A spin-6 Bose gas with collision energies 0, 0, 5, 6, 6, 7, 8: bounds for all particle numbers

N bosons of spin f = 6 share one spatial mode, so each has 13 states. With n_F the number of pairs of total spin F = 0, 2, 4, 6, 8, 10, 12,
H = 5 n₄ + 6 n₆ + 6 n₈ + 7 n₁₀ + 8 n₁₂.
Bound the ground-state energy E_N for every N, and the energy per pair e = lim 2E_N/N².

Bounds are rounded outwards (lower ones down, upper ones up), and the certificate's constant and x_F terms down. Gaps and percentages come from the printed numbers, and pair fractions are rounded to sum to 1.

The energy per pair is linear in the fractions x_F of pairs with each F, and any condensate bounds it from above. In one Zeeman state the x_F are squared Clebsch–Gordan coefficients, and the energies are about 8 for |6⟩, 7.522 for |5⟩, 7.072 for |4⟩, 6.919 for |3⟩, 6.642 for |2⟩, 5.811 for |1⟩ and 5.643 for |0⟩. The lowest has x = (1/13, 14/143, 252/2431, 400/3553, 350/2717, 15876/96577, 30492/96577). Among all superpositions of two Zeeman states, the following have the two lowest interior minima. The state √p |6⟩ + √(1 − p) |−6⟩ has 8 p² + 8 (1 − p)² + (11551/3059) p(1 − p), which is 60495/12236 ≤ 4.9441 at p = 1/2. The state √p |1⟩ + √(1 − p) |−1⟩ has at most 5.81079 p² + 5.81079 (1 − p)² + 9.80588 p(1 − p), which is at most 5.3569 at p = 1/2. A search over all 13 amplitudes finds nothing below the best of these, so e ≤ 4.9441, with x ≈ (0.07692, 0.24176, 0.14399, 0.03406, 0.00318, 0.00009, 0.50000).

For k = 1, …, 12, the rank-k multipole's square, N + 2 Σ R_k(F) n_F with the 6j symbol R_k(F) = 13{6 6 F; 6 6 k}, isn't negative. So G_k = Σ R_k(F) x_F ≥ −1/(N − 1), which tends to 0. Minimizing over the x_F under such conditions bounds e from below. Start from e ≥ 0 at x₀ = 1, and each time impose the violated one that gains most. Only the closest runners-up are named, and bounds come from the unrounded minima.
1. G₁ = (−42 x₀ − 39 x₂ − 32 x₄ − 21 x₆ − 6 x₈ + 13 x₁₀ + 36 x₁₂)/42 is −1 there. Imposing G₁ ≥ 0 gives e ≥ 4.1600, at x₂ = 12/25 and x₁₂ = 13/25. In its place, G₃ (which was −1.0) would give 3.4074, G₅ (which was −1.0) would give 0.9972 and G₇ (which was −1.0) would give no gain.
2. G₃ = (−308 x₀ − 184 x₂ + 19 x₄ + 140 x₆ + 58 x₈ − 132 x₁₀ + 121 x₁₂)/308 is −0.0825 there. Imposing G₃ ≥ 0 gives e ≥ 4.5732, at x₂ ≈ 0.403, x₆ ≈ 0.101 and x₁₂ ≈ 0.496. In its place, G₈ (which was −0.23) would give 4.2089, G₁₀ (which was −0.17) would give 4.1999 and G₅ (which was −0.0049) would give 4.1835.
3. G₈ = (49742 x₀ − 23902 x₂ + 17461 x₄ − 16485 x₆ + 18657 x₈ + 6193 x₁₀ + 121 x₁₂)/49742 is −0.226 there. Imposing G₈ ≥ 0 gives e ≥ 4.8482, at x₀ ≈ 0.036, x₂ ≈ 0.290, x₈ ≈ 0.273 and x₁₂ ≈ 0.401. In its place, G₁₀ (which was −0.10) would give 4.7042.
4. G₅ = (−5236 x₀ − 578 x₂ + 2320 x₄ − 903 x₆ − 930 x₈ + 1749 x₁₀ + 484 x₁₂)/5236 is −0.079 there. Imposing G₅ ≥ 0 gives e ≥ 4.9171, at x₀ ≈ 0.050, x₂ ≈ 0.267, x₄ ≈ 0.119, x₈ ≈ 0.095 and x₁₂ ≈ 0.469. In its place, G₁₁ (which was −0.029) would give 4.8987.
5. G₁₀ = (624036 x₀ − 222870 x₂ − 20976 x₄ + 254541 x₆ + 77694 x₈ + 4981 x₁₀ + 36 x₁₂)/624036 is −0.038 there. Imposing G₁₀ ≥ 0 gives e ≥ 4.9405, at x₀ ≈ 0.077, x₂ ≈ 0.243, x₄ ≈ 0.143, x₆ ≈ 0.036 and x₁₂ ≈ 0.501. In its place, G₆ (which was −0.034) would give 4.9285.
All 12 now hold. As Σ x_F = 1,
5 x₄ + 6 x₆ + 6 x₈ + 7 x₁₀ + 8 x₁₂ ≥ 4.94054 + 1.3773 G₁ + 4.5625 G₃ + 1.2789 G₈ + 0.90118 G₅ + 0.62147 G₁₀ + 3.12329 x₁₀,
so for every N, 4.94054 N(N − 1) − 8.74135 N ≤ 2E_N ≤ (60495/12236) N(N − 1). This certificate is rounded.

Unrounded, the best condensate has, for k ≤ 8, G₁ = 0, G₂ ≈ 0.63, G₃ = 0, G₄ ≈ 0.21, G₅ = 0, G₆ ≈ 0.034, G₇ = 0, G₈ ≈ 0.0024. With its energy rounded up to 4.9441, the excess of 0.00356 over 4.94054 comes from the certificate's terms (multiplier times value in the unrounded state), led by 1.2789·0.00243 for G₈ (87%) and 3.12329·9.32×10⁻⁵ for x₁₀ (8%). The other 5% is rounding and smaller terms.

Any q of the bosons have at least the q-particle ground energy, so that energy per pair also bounds e. It can be taken for the plain H, or after subtracting the best multiples of the G_k.
q | levels | e ≥, plain | e ≥, with G_k | gap | time
2 | 7 | 0.0000 | 4.9405 | 0.27% | 2 ms
3 | 25 | 3.0049 | 4.9409 | 0.24% | 0.2 s
4 | 86 | 3.0049 | 4.9423 | 0.13% | 0.7 s
6 | 676 | 3.8154 | 4.9429 | 0.089% | 3 s
Gaps are shares of 44/7 − 4.9441, the gain over the mean pair energy. So 4.9429 ≤ e ≤ 4.9441, with the lower bound from the row q = 6, whose own certificate isn't printed. With the energy capped at that upper bound, the linear program proves that the optimal condensate has 0.076 ≤ x₀ and a spin per boson, √(42 G₁), of at most 0.21.

At finite N, the bounds on E_N are:
N | ≥ (same certificate) | ≥ (linear program at this N) | ≤ (diagonalization) | ≤ (condensate)
4 | 12.1 | 16.0 | 18.1 | 29.7
5 | 27.5 | 30.5 | 38.1 | 49.5
6 | 47.8 | 50.1 | 57.3 | 74.2
8 | 103.3 | 105.6 | 115.9 | 138.5
9 | 138.5 | 140.7 | 155.5 | 178.0